A gap from dropping squares of the density: two C–C π bonds of lithium acetylide

Lithium acetylide (C₂HLi, SMILES [Li]C#C, with its heavy atoms numbered from the left). It lies along z. Bond lengths in Å: C2–C3 1.21. We keep 4 electrons in 4 localized RHF/def2-SVP orbitals, and freeze the other 12. Filled in the mean field: 1 = πy(C2–C3), 2 = πx(C2–C3). Empty: 3 = πy*(C2–C3), 4 = πx*(C2–C3).
H = Σ h_pq E_pq + ½ Σ (pq|rs) (E_pq E_rs − δ_qr E_ps), where E_pq = a†_p↑ a_q↑ + a†_p↓ a_q↓. It is defined by these rounded integrals, in millihartree, with h_pq = h_qp and (pq|rs) = (qp|rs) = (rs|pq). Any others are small, and are set to zero.
h11 = −1606, h22 = −1606, h33 = −1280, h44 = −1280, h13 = 10, h24 = 10
(11|11) = 459, (11|22) = 421, (11|33) = 474, (11|44) = 440, (22|22) = 459, (22|33) = 440, (22|44) = 474, (33|33) = 523, (33|44) = 481, (44|44) = 523
(12|12) = 19, (13|13) = 130, (14|14) = 13, (23|23) = 13, (24|24) = 130, (34|34) = 21
(11|13) = −4, (11|24) = −3, (22|13) = −3, (22|24) = −4, (33|13) = 14, (33|24) = 12, (44|13) = 12, (44|24) = 14
(12|34) = 17, (13|24) = 104, (14|23) = 13, (14|34) = 1, (23|34) = 1

The aim is a proved window on the lowest singlet level of one symmetry, with a gap that comes from an operator below H whose levels can be written down. The exact low levels and their states were computed first, by diagonalization. No proof relies on them, but they were used to pose the problem, and help to choose the symmetry, where to start, which bounds to try or keep and when to stop. A ket such as |2u0d⟩ is the normalized, spin-adapted configuration with those occupations n1, n2, …, where u and d are single electrons that raise and lower the running spin by ½ (Condon–Shortley phases, creators in orbital order). Numbers are shown rounded, so 0.00 need not be exactly zero, and bounds are rounded outwards. Any number whose inputs aren't all shown comes from unrounded values, and a list of the lowest or largest may stop within a tie.

Setting up
Every term of H conserves the parity of n2 + n4. E₁ ≤ E₂ ≤ … are the levels of H on the 12 singlet configurations of 4 electrons with n2 + n4 even.
Measure energies from ⟨2200|H|2200⟩ = 2h11 + 2h22 + (11|11) + (22|22) + 4(11|22) − 2(12|12) = −2·1606 − 2·1606 + 459 + 459 + 4·421 − 2·19 = −3860. The mean field of |2200⟩, F_pq = h_pq + Σ_r n_r [(pq|rr) − ½(pr|rq)], has F11 = −324, F22 = −324, F33 = 405 and F44 = 405.
The lowest diagonal energies:
  |2200⟩ at 0
  ⟨2u0d|H|2u0d⟩ = F44 − F22 − (22|44) + 2(24|24) = 405 + 324 − 474 + 2·130 = 515 (πx → πx*)
  ⟨u2d0|H|u2d0⟩ = F33 − F11 − (11|33) + 2(13|13) = 405 + 324 − 474 + 2·130 = 515 (πy → πy*)
  |2020⟩ at 706

A trial state for E₁
Let ψ be the normalized lowest state in a trial space of selected configurations, with the mean μ (an upper bound), the residual r = (H − μ)ψ and the variance σ² = |r|². Select |2200⟩. Then μ = 0.0 and σ² = 72700. Adding a configuration f, with residual r and Δ = H_ff − μ, should lower μ by the second-order gain √(Δ²/4 + r²) − Δ/2 ≈ r²/Δ. Each addition cancels its share of σ², but brings new residuals.
Candidates to add:
  |2002⟩ (πx² → πx*²): r = 130, Δ = 804, gain 20, share 23%
  |uudd⟩ (πy πx → πy* πx*): r = −158, Δ = 921, gain 26, share 34%
  |udud⟩: r = −117, Δ = 715, gain 19, share 19%
  |0220⟩ (πy² → πy*²): r = 130, Δ = 804, gain 20, share 23%
Add them all. Then μ = −58.9 and σ² = 3900. If the first level is E and the second is at least β > μ, then ⟨(H − E)(H − β)⟩ ≥ 0 gives Temple's bound E ≥ μ − σ²/(β − μ), whose last term is the loss.

Dropping every square
For any occupations ν, put ρ_pp = n_p − ν_p and, for p < q, ρ_pq = E_pq + E_qp. With a and b running over these pairs, H = c + Σ u_a ρ_a + W, where W = ½ Σ (a|b) ρ_a ρ_b and u_pq = h_pq + Σ_r [ν_r (pq|rr) − ½(pr|rq)]. Any part of W with a positive definite matrix is a sum of squares and can be dropped, as in Onsager's argument.
Take ν from |2200⟩, so that u_pq = F_pq + ½ Σ_r (ν_r − 1)(pr|rq):
  u11 = −324 + ½(459 + 19 − 130 − 13) = −156.5
  u22 = −324 + ½(19 + 459 − 13 − 130) = −156.5
  u33 = 405 + ½(130 + 13 − 523 − 21) = 204.5
  u44 = 405 + ½(13 + 130 − 21 − 523) = 204.5
  u13 = −9.5, u24 = −9.5
There W has the mean ½ Σ (pq|pq)⟨ρ_pq²⟩ = 130 + 13 + 13 + 130 = 286, so c = −286. The rounded matrix (a|b) is positive definite, by an exact check, once 0.5 is added to each (pq|pq) with p < q. As ρ_pq² ≤ 4, this shows that W ≥ −½·0.5·4·6 = −6. That leaves the one-electron operator 334 + Σ u_pq E_pq. Rotating the orbitals within each symmetry to diagonalize u turns its diagonal into −156.7, −156.7, 204.7 and 204.7. The lowest fillings in this sector:
  2200, one singlet: 334 − 2·156.75 − 2·156.75 = −293.0
  2101, one singlet: −293.0 + 156.75 + 204.75 = 68.5
  1210, one singlet: −293.0 + 156.75 + 204.75 = 68.5
So E₁ ≥ −293 and E₂ ≥ 68. With β = 68, E₁ ≥ −58.9 − 3900/127 = −89.7.

Keeping squares within bonds
To keep more, split the orbitals into pieces, and keep back from W some squares within single pieces. Borrow ½ε ρ_pq² for each pair across pieces, with ε the least whole number that makes the rest positive definite given Σ ρ_pp = 0. For such a pair u ρ_pq − ½ε ρ_pq² ≥ −(|u| + ε) m, where m can be n_p + n_q, 2 or 4 − n_p − n_q, and we take these for ν_p + ν_q below, at and above 2. What remains is a sum of independent pieces, whose levels add.
The pieces are (1,3) and (2,4). With nothing kept, ε = 1 and level 2 is β = 68, with one electron in (1,3) and three electrons in (2,4). Each round scans a grid of multiples for each square, and a grid of changes to all of them at once. Each row is the best of one scan.
Changing these multiples of squares, with any others as they were (a negative one is borrowed):
  20(ρ13 + 0.1(ρ33 − ρ11))²: ε = 1, β = 89
  20(ρ24 + 0.1(ρ44 − ρ22))²: ε = 1, β = 89
  10(ρ11 + ρ33)²: ε = 1, β = 68
  10(ρ13 + 0.1(ρ33 − ρ11))², 10(ρ24 + 0.1(ρ44 − ρ22))² and 25(ρ11 + ρ33)²: ε = 1, β = 114
Keep 10(ρ13 + 0.1(ρ33 − ρ11))², 10(ρ24 + 0.1(ρ44 − ρ22))² and 25(ρ11 + ρ33)². Level 2 then has one electron in (1,3) and three electrons in (2,4).
Changing these multiples of squares:
  15(ρ13 + 0.1(ρ33 − ρ11))²: ε = 1, β = 119
  15(ρ24 + 0.1(ρ44 − ρ22))²: ε = 1, β = 119
  10(ρ11 + ρ33)²: ε = 1, β = 99
Keep 15(ρ13 + 0.1(ρ33 − ρ11))². Level 2 then has one electron in (1,3) and three electrons in (2,4). Another round finds nothing worth keeping.
Keeping 15(ρ13 + 0.1(ρ33 − ρ11))² + 10(ρ24 + 0.1(ρ44 − ρ22))² + 25(ρ11 + ρ33)², an exact check allows ε = 1. The pairs across pieces take c to −290 and the u_pp to −155.5, −155.5, 203.5 and 203.5. Each piece's levels, for 0, 1, 2, … electrons:
  (1,3): 412; 196, 556; singlets 29, 420, 752 and triplet 360; 244, 604; 508
  (2,4): 311; 166, 525; singlets 19, 400, 740 and triplet 359; 214, 573; 407
The lowest sums that can be a singlet:
  nothing excited: −290 + 28.5 + 19.2 = −242.3
  one electron in (1,3) and three electrons in (2,4): −290 + 195.6 + 213.5 = 119.1
  three electrons in (1,3) and one electron in (2,4): −290 + 243.6 + 165.5 = 119.1
So E₁ ≥ −243 and E₂ ≥ 119. With β = 119, E₁ ≥ −58.9 − 3900/178 = −80.9.
Keeping the Coulomb terms was also tried, and gives β = 48 in the best try (computed), so it isn't used. Treating the lowest few configurations exactly was also tried, and gives β = 315 in the best try (computed), but the simpler bounds above are kept.

Improving the trial state for E₁
Candidates to add:
  |2020⟩: r = 0.976·13 − 0.12·21 − 0.12·19 + 0.10·21 + … = 12, Δ = 765, gain 0.19, share 4%
  |0202⟩: r = 0.976·13 − 0.12·21 − 0.12·19 + 0.10·21 + … = 12, Δ = 765, gain 0.19, share 4%
  |0022⟩ (πy² πx² → πy*² πx*²): r = −0.1196·130 − 0.1196·130 − 0.092·157.6 − 0.102·117 = −57.5, Δ = 1727, gain 1.9, share 85%
Add |0022⟩, the best one of these for the window. Then μ = −60.89 and σ² = 543. So E₁ ≥ −60.888 − 543/180 = −63.91. Instead, |2020⟩ gives μ = −59.11, σ² = 3777, E₁ ≥ −80.32; |0202⟩ gives μ = −59.11, σ² = 3777, E₁ ≥ −80.32. From here, aim for a window of at most 2 on E₁.
The largest |r| are 13 on |2020⟩, 13 on |0202⟩ and 8.9 on |u0d2⟩. A cut on |r| at 5 was tried but passed over, for making a trial state all but exact. Add all above 10, which takes the trial space from six to eight configurations. Then μ = −61.30 and σ² = 229. So E₁ ≥ −61.299 − 229/180 = −62.58.

Result
So E₁ lies in [−62.58, −61.29], a window of 1.29. Diagonalization gives E₁ = −61.448 and E₂ = 318 (computed).
Temple's loss with each β, for the states with σ² = 3900 and 229:
  no squares kept, β = 68: 31 and 1.8
  squares within bonds, β = 119: 22 and 1.3
  the exact E₂, β = 318: 10 and 0.60

A second case: one C–C σ and one π bond and one lone pair of lithium acetylide with its C2–C3–H angle at 85°

Lithium acetylide (C₂HLi, SMILES [Li]C#C, with its heavy atoms numbered from the left), with its C2–C3–H angle set to 85°. Bond lengths in Å: C2–C3 1.21. We keep 6 electrons in 5 localized RHF/cc-pVDZ orbitals, and freeze the other 10. Filled in the mean field: 1 = σ(C2–C3), 2 = sp(C3), 3 = π(C2–C3). Empty: 4 = π*(C2–C3), 5 = σ*(C2–C3).
Now H has these integrals:
h11 = −3520, h22 = −2529, h33 = −2512, h44 = −2315, h55 = −1934, h12 = 58, h15 = 100, h25 = 101, h34 = 138
(11|11) = 773, (11|22) = 449, (11|33) = 524, (11|44) = 533, (11|55) = 689, (22|22) = 553, (22|33) = 378, (22|44) = 454, (22|55) = 470, (33|33) = 459, (33|44) = 467, (33|55) = 504, (44|44) = 522, (44|55) = 541, (55|55) = 675
(12|12) = 33, (13|13) = 74, (14|14) = 28, (15|15) = 124, (23|23) = 20, (24|24) = 48, (25|25) = 38, (34|34) = 123, (35|35) = 28, (45|45) = 44
(11|12) = −48, (11|15) = 3, (11|25) = −51, (11|34) = 2, (22|12) = 9, (22|15) = −60, (22|25) = 33, (22|34) = −94, (33|12) = −26, (33|15) = 16, (33|25) = −34, (33|34) = 21, (44|12) = −15, (44|15) = −14, (44|25) = −19, (44|34) = −20, (55|12) = −45, (55|15) = −3, (55|25) = −36, (55|34) = −3
(12|15) = −26, (12|25) = 8, (12|34) = −24, (13|23) = 6, (13|24) = −30, (13|35) = 7, (13|45) = 51, (14|23) = −14, (14|24) = 13, (14|35) = 26, (14|45) = −4, (15|25) = −29, (15|34) = 92, (23|24) = −24, (23|35) = −11, (23|45) = 4, (24|35) = 5, (24|45) = −22, (25|34) = −30, (35|45) = 1

The aim is a proved window on the lowest singlet level of one symmetry, with a gap that comes from an operator below H whose levels can be written down. Again the exact levels and states were used to pose the problem, and help to choose the symmetry, where to start, which bounds to try or keep and when to stop.

Setting up
Every term of H conserves the parity of n3 + n4. E₁ ≤ E₂ ≤ … are the levels of H on the 28 singlet configurations of 6 electrons with n3 + n4 even.
Measure energies from ⟨22200|H|22200⟩ = 2h11 + 2h22 + 2h33 + (11|11) + (22|22) + (33|33) + 4(11|22) + 4(11|33) + 4(22|33) − 2(12|12) − 2(13|13) − 2(23|23) = −2·3520 − 2·2529 − 2·2512 + 773 + 553 + 459 + 4·449 + 4·524 + 4·378 − 2·33 − 2·74 − 2·20 = −10187. The mean field of |22200⟩ has F11 = −908, F22 = −375, F33 = −343, F44 = 394, F55 = 1202 and F12 = −39, with the rest at most 1 in size.
The lowest diagonal energies:
  |22200⟩ at 0
  ⟨22ud0|H|22ud0⟩ = F44 − F33 − (33|44) + 2(34|34) = 394 + 343 − 467 + 2·123 = 516 (π → π*)
  ⟨22020|H|22020⟩ = 2F44 − 2F33 + (33|33) + (44|44) − 4(33|44) + 2(34|34) = 2·394 + 2·343 + 459 + 522 − 4·467 + 2·123 = 833 (π² → π*²)
  ⟨20220|H|20220⟩ = 2F44 − 2F22 + (22|22) + (44|44) − 4(22|44) + 2(24|24) = 2·394 + 2·375 + 553 + 522 − 4·454 + 2·48 = 893 (sp(C3)² → π*²)
  |ud220⟩ at 1177, |2u20d⟩ at 1183

A trial state for E₁
Select |22200⟩. Then μ = 0.0 and σ² = 69100.
Candidates to add:
  |22020⟩: r = 123, Δ = 833, gain 18, share 22%
  |2uudd⟩: r = −61, Δ = 1629.5, gain 2.3, share 5%
  |20220⟩: r = 48, Δ = 893, gain 2.6, share 3%
  |u2udd⟩ (σ π → π* σ*): r = 114, Δ = 2055.5, gain 6.3, share 19%
  |u2dud⟩: r = −118, Δ = 1988.5, gain 7.0, share 20%
  |02202⟩ (σ² → σ*²): r = 124, Δ = 3160, gain 4.9, share 22%
Add all but |2uudd⟩ and |20220⟩, the best four of these for μ. Then μ = −32.2 and σ² = 11100.

Dropping every square
Take ν from |22200⟩, so that u_pq = F_pq + ½ Σ_r (ν_r − 1)(pr|rq):
  u11 = −908 + ½(773 + 33 + 74 − 28 − 124) = −544
  u22 = −375 + ½(33 + 553 + 20 − 48 − 38) = −115
  u33 = −343 + ½(74 + 20 + 459 − 123 − 28) = −142
  u44 = 394 + ½(28 + 48 + 123 − 522 − 44) = 210.5
  u55 = 1202 + ½(124 + 38 + 28 − 44 − 675) = 937.5
  u25 = 1 + ½(−26 + 33 − 11 + 22 + 36) = 28
  u12 = −47.5, u15 = 12.5, u34 = 7
There W has the mean ½ Σ (pq|pq)⟨ρ_pq²⟩ = 28 + 124 + 48 + 38 + 123 + 28 = 389, so c = −389. The matrix (a|b) is positive definite, by an exact check, so W ≥ 0. That leaves the one-electron operator 1213 + Σ u_pq E_pq. Rotating the orbitals within each symmetry to diagonalize u turns its diagonal into −549.4, −110.5, −142.1, 210.6 and 938.3. The lowest fillings in this sector:
  22200, one singlet: 1213 − 2·549.36 − 2·110.5 − 2·142.1 = −390.9
  22110, one singlet: −390.9 + 142.1 + 210.6 = −38.2
  20220, one singlet: −390.9 + 2·110.5 + 2·210.6 = 251.3
So E₁ ≥ −391 and E₂ ≥ −39. With β = −39, which isn't above μ, there's no bound yet.

Keeping the Coulomb terms
For a diagonal bound, keep back C = ½κ Σ (pp|qq) ρ_pp ρ_qq − ½η Σ ρ_pp² from W, and borrow ½ε ρ_pq² for each p < q, with ε large enough that the rest is positive definite given Σ ρ_pp = 0. Since ρ_pq is at most m = 2 − |n_p + n_q − 2| in size, H is at least the diagonal B = c + Σ u_pp ρ_pp + C − Σ |u_pq| m − ½ε Σ m². Scan 21 pairs of κ and η. With β for level 2 of B, these rows have the best pair and some others:
  κ = 0 and η = 0: ε = 0, β = −131.5
  κ = 0.5 and η = 0: ε = 38, β = −462
  κ = 0.8 and η = 0: ε = 343.5, β = −3826
  κ = 1 and η = 5: ε = 3167, β = −43333.5
  κ = 1 and η = 10: ε = 1485.5, β = −19802.5
  κ = 1 and η = 20: ε = 647.5, β = −8090.5
  κ = 1 and η = 40: ε = 237.5, β = −2695
With κ = 0 and η = 0, an exact check allows ε = 0, and B is lowest in this sector for these occupations:
  22200, one singlet: −389 + 0 + 0 − 95 + 0 = −484
  22110, one singlet: −389 + 352.5 + 0 − 95 + 0 = −131.5
  20220, one singlet: −389 + 651 + 0 − 120 + 0 = 142
So E₁ ≥ −484 and E₂ ≥ −132. With β = −132, which isn't above μ, there's no bound yet.

Giving the squares back to the lowest configurations
On |22200⟩, |22ud0⟩, |20220⟩ and |22020⟩, B is −484, −131.5, 142 and 221, whereas H_ff is 0, 516, 893 and 833. On the rest, B ≥ 533. Of five such sets of lowest configurations that were tried, this one best combines a wide gap with a small matrix.
Let i and j run over a model space, and on the span of the other configurations let H be at least a diagonal matrix with entries b_f > e. Completing the square in their amplitudes folds them into the effective Hamiltonian M_ij = H_ij − Σ_f H_if H_fj/(b_f − e) (Löwdin's partitioning). As H − e has no more negative eigenvalues than M − e, and M falls as e rises, level k is at least the lesser of e and M's k-th eigenvalue.
Fold into |22200⟩, |22ud0⟩, |20220⟩ and |22020⟩, with b_f = B_f and e = 400. This e is a round value near the best one, which was found numerically. The largest terms:
  |2u20d⟩: couplings 1.4, −64, −31, 0; H_ff = 1183, b_f − e = 133.5
  |u220d⟩: couplings 0, 133, 0, 0; H_ff = 1669, b_f − e = 578
  |u2udd⟩: couplings 114, −23, 0, 159; H_ff = 2055.5, b_f − e = 930.5
  |u202d⟩: couplings 0, 158, 0, −69; H_ff = 2496, b_f − e = 1283
  |ud220⟩: couplings −18, −44, −129, −8.5; H_ff = 1177, b_f − e = 155.5
  |u022d⟩: couplings 0, 0, 147, 0; H_ff = 2525, b_f − e = 1243
Then:
  M11 = 0 − 118²/930.5 − 114²/930.5 − 61²/486 − … = −52
  M22 = 516 − 64²/133.5 − 133²/578 − 158²/1283 − … = 406
  M33 = 893 − 129²/155.5 − 147²/1243 − 31²/133.5 − … = 751
  M44 = 833 − 159²/930.5 − 74²/569 − 124²/2745 − … = 771
  M23 = 34 − 44·129/155.5 − 64·31/133.5 − 65·16/838.5 + … = −18
M's lower triangle:
  |22200⟩: −52
  |22ud0⟩: 5, 406
  |20220⟩: 29, −18, 751
  |22020⟩: 91, −41, 8, 770.5
Its eigenvalues are −63, 401, 748 and 789. So E₂ ≥ 400. With β = 400, E₁ ≥ −32.2 − 11100/432 = −57.9.
Keeping squares within bonds was also tried, and gives β = −118 (computed), so it isn't used.

Improving the trial state for E₁
Candidates to add:
  |22002⟩: r = 0.988·28 − 0.13·44 + 0.056·76 − 0.037·74 + … = 25, Δ = 2296, gain 0.27, share 6%
  |2uudd⟩ (sp(C3) π → π* σ*): r = −0.988·60.6 + 0.134·52 + 0.056·36 − 0.037·43 = −52.5, Δ = 1662, gain 1.7, share 25%
  |2udud⟩: r = 0.988·25 − 0.134·38 + 0.0555·71 − 0.037·36 = 22.2, Δ = 1553, gain 0.32, share 4%
  |20220⟩: r = 0.988·48 − 0.13·20 = 45, Δ = 925, gain 2.2, share 18%
  |20202⟩ (sp(C3)² → σ*²): r = 0.988·38 − 0.0367·33 = 36.33, Δ = 2610, gain 0.51, share 12%
  |ud202⟩ (σ sp(C3) → σ*²): r = 0.988·41 + 0.037·74 − 0.056·27 − 0.037·37 = 40.4, Δ = 2720, gain 0.60, share 15%
  |02220⟩: r = 0.988·28 − 0.13·74 + 0.056·76 + 0.037·45 + … = 22, Δ = 1855, gain 0.26, share 4%
  |02022⟩ (σ² π² → π*² σ*²): r = −0.134·124 − 0.0555·118 − 0.037·123 − 0.037·114 = −31.9, Δ = 4013, gain 0.25, share 9%
Add all but |2udud⟩ and |02220⟩, the best six of these for the window. Then μ = −37.48 and σ² = 1690. So E₁ ≥ −37.479 − 1690/437 = −41.35. Choosing by gain gives μ = −37.47, σ² = 2350, E₁ ≥ −42.85. From here, aim for a window of at most 2 on E₁.
The largest |r| are 21 on |02220⟩, 19 on |2udud⟩ and 13 on |u202d⟩. Totals above each cut:
  above 20: one configuration, gain 0.23, share 26%
  above 10: six configurations, gain 0.73, share 81%
  above 5: nine configurations, gain 0.90, share 95%
This step's goal is to bring the window on E₁ below 1.8. Of the cuts on |r| that were tried (20 and 10), take the highest that meets the goal. Add all above 10, and then any whose new residuals are above it, which takes the trial space from 11 to 18 configurations. Then μ = −38.24 and σ² = 193. So E₁ ≥ −38.238 − 193/438 = −38.68.

Result
So E₁ lies in [−38.68, −38.23], a window of 0.45. Diagonalization gives E₁ = −38.393 and E₂ = 465 (computed).
Temple's loss with each β, for the states with σ² = 11100 and 193:
  no squares kept, β = −39: no bound
  Coulomb terms, β = −132: no bound
  folding, β = 400: 26 and 0.44
  the exact E₂, β = 465: 22 and 0.38